Is there a gap in a qubit chain with the moves 001 ↔ 010 and 101 ↔ 110?

Each site of an infinite chain has the states |0⟩, |1⟩, and H = Σhᵢ, where hᵢ acts on 3 consecutive sites as P₁ + P₂ + P₃, with orthogonal projectors on
P₁: 2|001⟩ − |010⟩
P₂: |101⟩ − 2|110⟩
P₃: |011⟩
Bound Δ, the infimum of the positive spectrum over all finite defects and domain walls between zero-energy states.

All bounds are rounded outwards (lower ones down, upper ones up). The percentage width comes from the printed bounds, as does the percentage after “at least”, which is rounded down.

The moves conserve the count N(1). Up to period 3, the repeating patterns on which no term acts are 0 and 1.

Upper bounds. H maps a finite defect in such patterns only to other shapes and positions of it, and any positive level among these is at least Δ (z is the Bloch phase per step, tried at ±1). A search of hundreds of defects for low levels gave these examples:
- …111 0 111… only hops, in steps of 1. On it 5H = 10 − 2z − 2z⁻¹. At z = 1 this is 6/5.
- …000 1 000… only hops, in steps of 1. On it 5H = 5 − 2z − 2z⁻¹. At z = 1 this is 1/5.

On 4 sites, h₁+h₂ splits the strings on which it acts into connected classes:
0001 0010 0100: [[4,−2,0], [−2,5,−2], [0,−2,1]]/5, eigenvalues 0, 3/5, 7/5
0011 0101 0110: [[9,−2,0], [−2,2,−2], [0,−2,9]]/5, eigenvalues 1/5, 9/5, 2
0111: 1
1001 1010 1100: [[4,−2,0], [−2,2,−2], [0,−2,4]]/5, eigenvalues 0, 4/5, 6/5
1011 1101 1110: [[6,−2,0], [−2,5,−2], [0,−2,4]]/5, eigenvalues 2/5, 1, 8/5

On 5 sites, h₁+h₂+h₃ has these classes:
00001 00010 00100 01000: [[4,−2,0,0], [−2,5,−2,0], [0,−2,5,−2], [0,0,−2,1]]/5, characteristic polynomial x(x − 1)(25x² − 50x + 17), eigenvalues 0, (5 − 2√2)/5, 1, (5 + 2√2)/5
00011 00101 00110 01001 01010 01100: [[9,−2,0,0,0,0], [−2,6,−2,−2,0,0], [0,−2,13,0,−2,0], [0,−2,0,5,−2,0], [0,0,−2,−2,3,−2], [0,0,0,0,−2,9]]/5, eigenvalues 0.155, 0.792, 1.34, 1.92, …
00111 01011 01101 01110: [[9,−2,0,0], [−2,7,−2,0], [0,−2,10,−2], [0,0,−2,9]]/5, characteristic polynomial (x − 1)(x − 2)(5x² − 20x + 19), eigenvalues 1, (10 − √5)/5, 2, (10 + √5)/5
01111: 1
10001 10010 10100 11000: [[4,−2,0,0], [−2,5,−2,0], [0,−2,2,−2], [0,0,−2,4]]/5, characteristic polynomial x(x − 1)(5x² − 10x + 4), eigenvalues 0, (5 − √5)/5, 1, (5 + √5)/5
10011 10101 10110 11001 11010 11100: [[9,−2,0,0,0,0], [−2,3,−2,−2,0,0], [0,−2,10,0,−2,0], [0,−2,0,8,−2,0], [0,0,−2,−2,6,−2], [0,0,0,0,−2,4]]/5, eigenvalues 0.212, 0.538, 1.22, 1.76, …
10111 11011 11101 11110: [[6,−2,0,0], [−2,10,−2,0], [0,−2,5,−2], [0,0,−2,4]]/5, characteristic polynomial (x − 1)(25x³ − 100x² + 112x − 32), eigenvalues 0.439, 1, 1.28, 2.28

A short certificate, checked exactly, is M = 0.1{h₁,h₂} + 0.15{h₂,h₃} + 0.35{h₃,h₄} + 0.4{h₄,h₅} + 0.13{h₁,h₃} + 0.05{h₂,h₄} + 0.82{h₃,h₅} + 0.3{h₁,h₄} + 0.7{h₂,h₅} + {h₁,h₅} + ΣᵢΣ_P aᵢ(P) Pᵢ ≥ 0, where h = ΣP:
projector | a₁, a₂, a₃, a₄, a₅ | 1 − Σa
P₁ | 0.04, 0.1, 0.2, 0.28, 0.2 | 0.18
P₂ | 0.02, 0.12, 0.27, 0.28, 0.13 | 0.18
P₃ | 0.07, 0.25, 0.2, 0.4, −0.1 | 0.18
The anticommutators have total weight 1 at each distance up to 4, as in H², and farther terms commute and have products ≥ 0. So the translates of M add up to at most H² − 0.18H, and Δ ≥ 0.18.

Lower bounds. Let εₘ be the least nonzero level of m consecutive terms with open ends. Terms more than 2 apart commute, so their products are ≥ 0, and ‖h‖ ≤ 1. Squaring the block and adding its translates, as Knabe did, then gives Δ ≥ (mεₘ − 2²)/(m − 2), which no length below makes positive. More flexibly, a semidefinite program makes Σᵢⱼhᵢhⱼ/(m − |i − j|) − γΣhᵢ/m + Y⊗1 − 1⊗Y ≥ 0 on the block, where Y acts on the excited states of m − 1 terms, within each class of strings that they connect. Over all translates Y cancels and only distant products are missing, so H² ≥ γH and Δ ≥ γ.
m | largest matrix | εₘ ≥ | in the class of | unknowns in Y | γ | seconds
3 | 6 | 0.1545 | 00011 | 19 | 0.0645 | 0.03
4 | 10 | 0.1401 | 000011 | 75 | 0.199999 | 0.04
5 | 20 | 0.1348 | 0000011 | – | not run | 0.01
6 | 35 | 0.1327 | 00000011 | – | not run | 0.01
7 | 70 | 0.1318 | 000000011 | – | not run | 0.03
8 | 126 | 0.1314 | 0000000011 | – | not run | 0.06
9 | 252 | 0.1313 | 00000000011 | – | not run | 0.2

What mattered at m = 4. Each version of that inequality is limited by a worst block state (uncertified), whose products at distance 0, 1, … add up to about the best γ, in units of its energy. With Y = 0 it has 42, 43, 13, 2% of its energy on successive terms, whereas Y forces equal shares.
version | % of its energy in the leading parts of h | products by distance | γ
Y = 0 | P₃: 44, P₁: 36, P₂: 20 | 1.000, −0.947, −0.295, 0.0003 | none
no products beyond distance 2 | P₁: 100 | 1.000, −0.800, ≈0 | 0.199999
full | P₁: 100 | 1.000, −0.800, ≈0, ≈0 | 0.199999

So 0.199999 ≤ Δ ≤ 1/5, a width of under 0.001% of the upper bound. The level ε₉ ≤ 0.1314, with 39, 38, 14, 6, 2, 1, <1, <1, ≈0% of its energy on successive terms, lies at least 34% below Δ: the ends put it inside the bulk gap.